Proving Temple's hypothesis for ¹A₁, ³A₁ and ³B₂ in two electrons on charges 1, 1/2, 1/2 and 1/2 (60° rhombus, R = 3 bohr)

Two electrons move in the continuum around fixed point charges: X(1), X(2), X(3) and X(4) go round a rhombus of side R, whose angle at X(1) is 60°, where R = 3. In atomic units Ĥ = h₁ + h₂ + 1/r₁₂, with h = −∇²/2 − 1/r_X(1) − (1/2)/r_X(2) − (1/2)/r_X(3) − (1/2)/r_X(4). Energies omit the Coulomb energy among the centres, 3·(1/4)/3 + 2·(1/2)/3 + (1/2)/5.196 ≈ 0.680. The point group is C2v, with X(1) at (0, 0, 2.08), X(2) at (0, 1.50, −0.52), X(3) at (0, 0, −3.12) and X(4) at (0, −1.50, −0.52). In each of the sectors ¹A₁ (totally symmetric), ³A₁ and ³B₂ (transforming like y), the levels are E₀ ≤ E₁ ≤ …, with each multiplet counted once. How much repulsion must a bound on E₁ keep for Temple's inequality to bound E₀?

Bounds are rounded outwards (lower ones and ρ down, upper ones up). Gaps and widths come from the printed numbers, and the gaps are rounded up.

For a normalized ψ of K symmetrized correlated Gaussians, λ = ⟨Ĥ⟩ is an upper bound and r = (Ĥ − λ)ψ is the residual. If λ < ρ ≤ E₁, then (Ĥ − E₀)(Ĥ − ρ) ≥ 0, which gives Temple's E₀ ≥ λ − ‖r‖²/(ρ − λ). Even with half its kinetic energy, h is certified to stay above −1.56. So with T the electrons' kinetic energy and any s > 0, Ĥ + c ≥ (T + s)/2 for c = 3.12 + s/2. Dividing the product by Ĥ + c discounts the residual's short wavelengths, and gives the weighted bound E₀ ≥ λ − μ(ρ + c)/(ρ − λ) for a certified μ ≥ 2⟨r|(T + s)⁻¹|r⟩. Both norms are rounded up far enough to cover the rounding of λ.

The states of h below −0.149 are counted by the eigenvalues above 1 of its Birman–Schwinger kernel. Expanding that in 1540 Sturmians, with a bound on the rest, shows that eigenvalue number 30 is at most 0.974, so there are only 29: 12×a₁ + 7×b₂ + 7×b₁ + 3×a₂. Gaussian orbitals |i⟩ approximate those, and 5×a₁ + 2×b₂ + 2×b₁ + a₂ more, marked °, allow for correlation. Bounds on their residuals prove h ≥ Σ eᵢ|i⟩⟨i| − 0.149(1 − P), where P projects on all 39. These are the main ones used below, with their radius about the centre of charge, their mean inverse distance from each kind of centre (which shows where they sit) and their e:

orbital | √⟨r²⟩ | ⟨1/r_X(1)⟩ | ⟨1/r_X(2)⟩ | ⟨1/r_X(3)⟩ | e
1a₁ | 2.31 | 0.88 | 0.41 | 0.23 | −0.9655
2a₁ | 2.78 | 0.47 | 0.45 | 0.44 | −0.7172
1b₂ | 3.07 | 0.32 | 0.48 | 0.27 | −0.5710
3a₁ | 3.9 | 0.31 | 0.34 | 0.52 | −0.4588
4a₁ | 5.0 | 0.30 | 0.24 | 0.19 | −0.3859
2b₂ | 4.7 | 0.28 | 0.27 | 0.23 | −0.3489
5a₁ | 6.2 | 0.23 | 0.20 | 0.20 | −0.3081
6a₁ | 5.3 | 0.21 | 0.23 | 0.19 | −0.2996
3b₂ | 6.7 | 0.18 | 0.23 | 0.17 | −0.2814
4b₂ | 7.2 | 0.17 | 0.17 | 0.18 | −0.2077
5b₂ | 9.2 | 0.15 | 0.15 | 0.13 | −0.1933
6b₂ | 8.2 | 0.14 | 0.14 | 0.13 | −0.1843
13a₁° | 6.0 | 0.34 | 0.32 | 0.37 | −0.1240
17a₁° | 6.0 | 0.67 | 0.29 | 0.24 | −0.0435

Without repulsion a configuration has its bare energy, the sum of its e. A state with an electron outside P is only known to lie above −0.9655 − 0.149 = −1.1145, a ceiling on every bound from these orbitals. Bazley's projection restores part of the repulsion: by Cauchy–Schwarz, 1/r₁₂ is at least the operator that is (Q r₁₂ Q)⁻¹ on a set Q of configurations and 0 elsewhere, so that replacement lowers every level. A bound is set either by an eigenvalue of the matrix inside Q or by something left outside. Q starts from the lowest two configurations. Each later step adds the lowest one outside if that holds the bound down, and otherwise the one that gains most at that step. The first few give a certificate: with their bare energies D on a diagonal and a rounded matrix M ≥ Q r₁₂ Q, completing squares in D + M⁻¹ − x leaves as many negative ones as there are eigenvalues below x. That is done with the exact M⁻¹ and shown rounded, without terms under 0.0005, and rounding M and x can leave it a little below the table's row for the same configurations. The conclusions use each table's last row, and not these short certificates. Each table also shows how far below λ the two bounds on E₀ fall with that ρ, rounded up.

¹A₁ has 17·18/2 (a₁⊗a₁) + 9·10/2 (b₂⊗b₂) + 9·10/2 (b₁⊗b₁) + 4·5/2 (a₂⊗a₂) = 253 configurations. With K = 256 (56 s), λ = −1.5007428, ‖r‖² = 0.00463, s = 1, c = 3.62 and μ = 1.69×10⁻⁶.

added to Q | its bare energy | ρ set by | ρ | ρ − λ | Temple gap | weighted gap
nothing |  | 1a₁ 2a₁ | −1.683 | −0.1822572 | no bound | no bound
(1a₁)² | −0.9655 − 0.9655 = −1.9310 | Q's matrix | −1.517 | −0.0162572 | no bound | no bound
1a₁ 2a₁ | −0.9655 − 0.7172 = −1.6827 | (2a₁)² | −1.435 | 0.0657428 | 0.0705 | 0.0000562
(2a₁)² | −0.7172 − 0.7172 = −1.4344 | 1a₁ 3a₁ | −1.425 | 0.0757428 | 0.0612 | 0.0000490
1a₁ 3a₁ | −0.9655 − 0.4588 = −1.4243 | 1a₁ 4a₁ | −1.352 | 0.1487428 | 0.0312 | 0.0000258
1a₁ 4a₁ | −0.9655 − 0.3859 = −1.3514 | Q's matrix | −1.325 | 0.1757428 | 0.0264 | 0.0000221
1a₁ 17a₁° | −0.9655 − 0.0435 = −1.0090 | Q's matrix | −1.323 | 0.1777428 | 0.0261 | 0.0000219
all 253 |  | Q's matrix | −1.308 | 0.1927428 | 0.0241 | 0.0000203

In this order it takes two configurations to lift ρ above λ. For the first three, with x = −1.311:

rows of M | rows of M⁻¹, to four decimals | diagonal of D + M⁻¹ − x
2.42  −0.56  −0.46 | 0.4398  0.0739  0.0499 | −0.1802
−0.56  3.07  0.39 | 0.0739  0.3429  −0.0287 | −0.0288
−0.46  0.39  3.48 | 0.0499  −0.0287  0.2972 | 0.1738

The quadratic form is about −0.180(v₁ − 0.410v₂ − 0.277v₃)² + 0.188(v₃ − 0.044v₂)² + 0.0011v₂². Outside Q nothing is below 1a₁ 3a₁ at −1.4243, so E₁ ≥ −1.4243.

³A₁ has 17·16/2 (a₁⊗a₁) + 9·8/2 (b₂⊗b₂) + 9·8/2 (b₁⊗b₁) + 4·3/2 (a₂⊗a₂) = 214 configurations. With K = 256 (56 s), λ = −1.4166557, ‖r‖² = 0.00486, s = 1, c = 3.62 and μ = 1.36×10⁻⁶.

added to Q | its bare energy | ρ set by | ρ | ρ − λ | Temple gap | weighted gap
nothing |  | 1a₁ 3a₁ | −1.425 | −0.0083443 | no bound | no bound
1a₁ 2a₁ | −0.9655 − 0.7172 = −1.6827 | 1a₁ 3a₁ | −1.425 | −0.0083443 | no bound | no bound
1a₁ 3a₁ | −0.9655 − 0.4588 = −1.4243 | 1a₁ 4a₁ | −1.352 | 0.0646557 | 0.0752 | 0.0000478
1a₁ 4a₁ | −0.9655 − 0.3859 = −1.3514 | 1a₁ 5a₁ | −1.274 | 0.1426557 | 0.0341 | 0.0000224
1a₁ 5a₁ | −0.9655 − 0.3081 = −1.2736 | 1a₁ 6a₁ | −1.266 | 0.1506557 | 0.0323 | 0.0000213
1a₁ 6a₁ | −0.9655 − 0.2996 = −1.2651 | Q's matrix | −1.201 | 0.2156557 | 0.0226 | 0.0000153
1a₁ 13a₁° | −0.9655 − 0.1240 = −1.0895 | Q's matrix | −1.199 | 0.2176557 | 0.0224 | 0.0000152
all 214 |  | Q's matrix | −1.193 | 0.2236557 | 0.0218 | 0.0000148

In this order it takes two configurations to lift ρ above λ. For the first three, with x = −1.201:

rows of M | rows of M⁻¹, to four decimals | diagonal of D + M⁻¹ − x
3.98  −0.71  0.00 | 0.2582  0.0388  0.0004 | −0.2235
−0.71  4.72  −0.05 | 0.0388  0.2177  0.0022 | −0.0056
0.00  −0.05  4.88 | 0.0004  0.0022  0.2049 | 0.0545

The quadratic form is about −0.224(v₁ − 0.174v₂ − 0.002v₃)² + 0.0545(v₃ + 0.042v₂)² + 0.0011v₂². Outside Q nothing is below 1a₁ 5a₁ at −1.2736, so E₁ ≥ −1.2736.

³B₂ has 17·9 (a₁⊗b₂) + 9·4 (b₁⊗a₂) = 189 configurations. With K = 256 (55 s), λ = −1.2626434, ‖r‖² = 0.00533, s = 1, c = 3.62 and μ = 3.60×10⁻⁶.

added to Q | its bare energy | ρ set by | ρ | ρ − λ | Temple gap | weighted gap
nothing |  | 1a₁ 2b₂ | −1.315 | −0.0523566 | no bound | no bound
1a₁ 1b₂ | −0.9655 − 0.5710 = −1.5365 | 2a₁ 1b₂ | −1.289 | −0.0263566 | no bound | no bound
1a₁ 2b₂ | −0.9655 − 0.3489 = −1.3144 | Q's matrix | −1.278 | −0.0153566 | no bound | no bound
2a₁ 1b₂ | −0.7172 − 0.5710 = −1.2882 | 1a₁ 3b₂ | −1.247 | 0.0156434 | 0.341 | 0.0005461
1a₁ 3b₂ | −0.9655 − 0.2814 = −1.2469 | 1a₁ 4b₂ | −1.174 | 0.0886434 | 0.0602 | 0.0000994
1a₁ 4b₂ | −0.9655 − 0.2077 = −1.1732 | 1a₁ 5b₂ | −1.159 | 0.1036434 | 0.0515 | 0.0000855
1a₁ 5b₂ | −0.9655 − 0.1933 = −1.1588 | 1a₁ 6b₂ | −1.150 | 0.1126434 | 0.0474 | 0.0000790
all 189 |  | ceiling | −1.115 | 0.1476434 | 0.0362 | 0.0000611

In this order it takes three configurations to lift ρ above λ. For the first three, with x = −1.104:

rows of M | rows of M⁻¹, to four decimals | diagonal of D + M⁻¹ − x
3.87  −0.30  −0.07 | 0.2598  0.0166  0.0052 | −0.1727
−0.30  4.75  −0.19 | 0.0166  0.2120  0.0102 | 0.0016
−0.07  −0.19  4.08 | 0.0052  0.0102  0.2457 | 0.0615

The quadratic form is about −0.173(v₁ − 0.096v₂ − 0.030v₃)² + 0.0616(v₃ + 0.173v₂)² + 0.0013v₂². Outside Q nothing is below 1a₁ 3b₂ at −1.2469, so E₁ ≥ −1.2469.

Below, E₀ is enclosed by λ and the smallest gap. Separate Ritz calculations bound E₁ from above. The width of E₀'s enclosure is given relative to the ionization energy (the ion's ground energy, from a separate trial function, less this level's upper bound: −0.965 + 1.500 = 0.535 for ¹A₁, −0.965 + 1.416 = 0.451 for ³A₁, −0.965 + 1.262 = 0.297 for ³B₂).

sector | leading configurations of E₀ → E₁ (uncertified) | E₀ | width | E₁ | E₁ − E₀
¹A₁ | (1a₁)² (72%) → 1a₁ 2a₁ (47%) | [−1.5007631, −1.5007428] | 0.0038% | [−1.308, −1.294] | [0.192, 0.207]
³A₁ | 1a₁ 2a₁ (94%) → 1a₁ 3a₁ (82%) | [−1.4166705, −1.4166557] | 0.0033% | [−1.193, −1.186] | [0.223, 0.231]
³B₂ | 1a₁ 1b₂ (93%) → not identified | [−1.2627045, −1.2626434] | 0.021% | [−1.115, −1.104] | [0.147, 0.159]

The second Ritz value of ψ's Gaussians, −1.099 in ³B₂, is above E₁ and would be a false ρ. The lowest triplet is ³A₁, as the same methods give ³B₂ ≥ −1.2627045, ³B₁ ≥ −1.1969 and at least −1.1145 in every other sector.